Charge transfer with four strictly correlated electrons on 8 sites of a square lattice

A finite lattice model has four electrons, at most one per site. The sites are A (0,0), B (1,0), C (0,1), D (1,1), E (3,0), F (4,0), G (5,0), H (4,1):

  A B   E F G
  C D     H

The Coulomb pair energy 60/r is rounded to w = 60, 42, 30, 27, 20, 19, 15, 15, 12, 12 at squared distances r² = 1, 2, 4, 5, 9, 10, 16, 17, 25, 26. For 0 ≤ x ≤ 0.8 the mean occupations are ρ = A 0.1 + x, B 0.3, C 0.2, D 0.2 + x, E 1 − x, F 0.7, G 0.5, H 1 − x. A plan is a mixture of configurations (lists of occupied sites) with these means, and V(x) is the least mean repulsion of any plan.

The pair energies are
   B  C  D  E  F  G  H
A 60 60 42 20 15 12 15
B    42 60 30 20 15 19
C       60 19 15 12 15
D          27 19 15 20
E             60 30 42
F                60 60
G                   42

Lower bounds. For a potential u on the sites, let c be the least of repulsion minus summed u over the 70 configurations. Averaging over a plan gives V(x) ≥ c + Σ u_i ρ_i(x), a line of slope u_A + u_D − u_E − u_H. Each u below is optimal at the stated x, and a configuration that attains c is in brackets.
1. At x = 0, u = (1, 19, 0, 17, 97, 135, 83, 100) has c = 212 − 333 = −121 (AEFH) and Σuρ = 342.2 − 179x, so V ≥ 221.2 − 179x.
2. At x = 0.8, u = (48, 53, 48, 54, 8, 25, 0, 8) has c = 216 − 180 = 36 (ABDF) and Σuρ = 74.6 + 86x, so V ≥ 110.6 + 86x.
3. Lines 1 and 2 cross at x ≈ 0.42, where u = (2, 19, 0, 17, 50, 73, 30, 38) has c = 183 − 142 = 41 (ADEF) and Σuρ = 163.4 − 69x, so V ≥ 204.4 − 69x.
4. Lines 1 and 3 cross at x ≈ 0.15, where u = (1, 19, 0, 17, 59, 97, 45, 62) has c = 212 − 219 = −7 (AEFH) and Σuρ = 220.6 − 103x, so V ≥ 213.6 − 103x.
5. Lines 2 and 3 cross at x ≈ 0.61, where u = (27, 53, 27, 53, 20, 37, 0, 8) has c = 216 − 170 = 46 (ABDF) and Σuρ = 88.5 + 52x, so V ≥ 134.5 + 52x.
6. Lines 3 and 4 cross at x ≈ 0.27, where u = (2, 19, 0, 17, 58, 81, 30, 46) has c = 183 − 158 = 25 (ADEF) and Σuρ = 185 − 85x, so V ≥ 210 − 85x.
7. Lines 3 and 5 cross at x ≈ 0.58, where u = (2, 28, 0, 26, 44, 61, 24, 32) has c = 183 − 133 = 50 (ADEF) and Σuρ = 144.5 − 48x, so V ≥ 194.5 − 48x.
8. Lines 2 and 5 cross at x ≈ 0.70, where u = (48, 53, 48, 53, 9, 26, 0, 8) has c = 216 − 180 = 36 (ABDF) and Σuρ = 76.1 + 84x, so V ≥ 112.1 + 84x.
9. Lines 3 and 7 cross at x ≈ 0.47, where u = (2, 19, 0, 17, 44, 61, 24, 32) has c = 183 − 124 = 59 (ADEF) and Σuρ = 140 − 57x, so V ≥ 199 − 57x.

Upper bounds. At both ends, and wherever the highest line changes, a plan attains it:
x = 0: 0.3 BEGH + 0.2 CEFH + 0.2 DEFH + 0.2 EFGH + 0.1 AEFH costs 0.3·178 + 0.2·211 + 0.2·228 + 0.2·294 + 0.1·212 = 221.2.
Lines 1 and 4, x = 7.6/76 = 0.1: 0.2 AEFH + 0.2 BEGH + 0.2 CEFH + 0.1 BFGH + 0.1 DEFG + 0.1 DEFH + 0.1 DEGH costs 0.2·212 + 0.2·178 + 0.2·211 + 0.1·216 + 0.1·211 + 0.1·228 + 0.1·176 = 203.3.
Lines 4 and 6, x = 3.6/18 = 0.2: 0.3 AEFH + 0.2 BCFH + 0.2 DEFG + 0.2 DEGH + 0.1 BEGH costs 0.3·212 + 0.2·171 + 0.2·211 + 0.2·176 + 0.1·178 = 193.
Lines 6 and 3, x = 5.6/16 = 0.35: 0.2 BCFH + 0.2 DEFG + 0.15 ADEF + 0.15 ADFH + 0.15 AEGH + 0.1 BEGH + 0.05 DEGH costs 0.2·171 + 0.2·211 + 0.15·183 + 0.15·171 + 0.15·161 + 0.1·178 + 0.05·176 = 180.25.
Lines 3 and 9, x = 5.4/12 = 0.45: 0.25 ADEF + 0.2 ADFG + 0.2 BCFH + 0.15 DEGH + 0.1 BEGH + 0.05 ADFH + 0.05 AEGH costs 0.25·183 + 0.2·163 + 0.2·171 + 0.15·176 + 0.1·178 + 0.05·171 + 0.05·161 = 173.35.
Lines 9 and 7, x = 4.5/9 = 0.5: 0.2 ADEF + 0.2 ADFG + 0.2 BCFH + 0.1 ADEG + 0.1 ADFH + 0.1 BEGH + 0.1 DEGH costs 0.2·183 + 0.2·163 + 0.2·171 + 0.1·146 + 0.1·171 + 0.1·178 + 0.1·176 = 170.5.
Lines 7 and 5, x = 60/100 = 0.6: 0.3 ADEG + 0.2 ADFH + 0.2 BCFH + 0.1 ADEF + 0.1 ADFG + 0.1 BDFG costs 0.3·146 + 0.2·171 + 0.2·171 + 0.1·183 + 0.1·163 + 0.1·189 = 165.7.
Lines 5 and 8, x = 22.4/32 = 0.7: 0.3 ADEG + 0.2 ADFG + 0.2 ADFH + 0.1 ABDF + 0.1 BCDF + 0.1 BCFH costs 0.3·146 + 0.2·163 + 0.2·171 + 0.1·216 + 0.1·216 + 0.1·171 = 170.9.
Lines 8 and 2, x = 1.5/2 = 0.75: 0.25 ADEG + 0.2 ADFG + 0.2 ADFH + 0.15 ABDF + 0.1 BCDF + 0.05 ACDF + 0.05 BCGH costs 0.25·146 + 0.2·163 + 0.2·171 + 0.15·216 + 0.1·216 + 0.05·211 + 0.05·145 = 175.1.
x = 0.8: 0.2 ABDF + 0.2 ADEG + 0.2 ADFG + 0.1 ACDF + 0.1 ADFH + 0.1 ADGH + 0.1 BCDF costs 0.2·216 + 0.2·146 + 0.2·163 + 0.1·211 + 0.1·171 + 0.1·146 + 0.1·216 = 179.4.
Mixing neighbouring plans attains it in between, so V is exact throughout. Its greatest sag below its end-to-end chord is 24.58, and relative to that the largest gap was 118% with 2 lines, 16% with 3, 14% with 4, 9.1% with 5 or 6 and 1.0% with 7 or 8.

At a kink two potentials are optimal, so their difference stops a combination of counts n from fluctuating:
x | slope | in every optimal plan
0.1 | −179 → −103 | n(ABCD) = 1
0.2 | −103 → −85 | n(A) − n(E) − 15n(G) − 16n(FH) = −32, and also n(CE) = 1
0.35 | −85 → −69 | n(EFH) = 2
0.45 | −69 → −57 | 2n(F) + n(EGH) = 3
0.5 | −57 → −48 | n(BD) = 1
0.6 | −48 → 52 | 51n(CD) + 49n(AB) = 100
0.7 | 52 → 84 | 21n(AC) − 11n(EF) = 10
0.75 | 84 → 86 | n(D) − n(EF) = 0
For any bias b between −48 and 52, V(x) − bx is least at x = 0.6.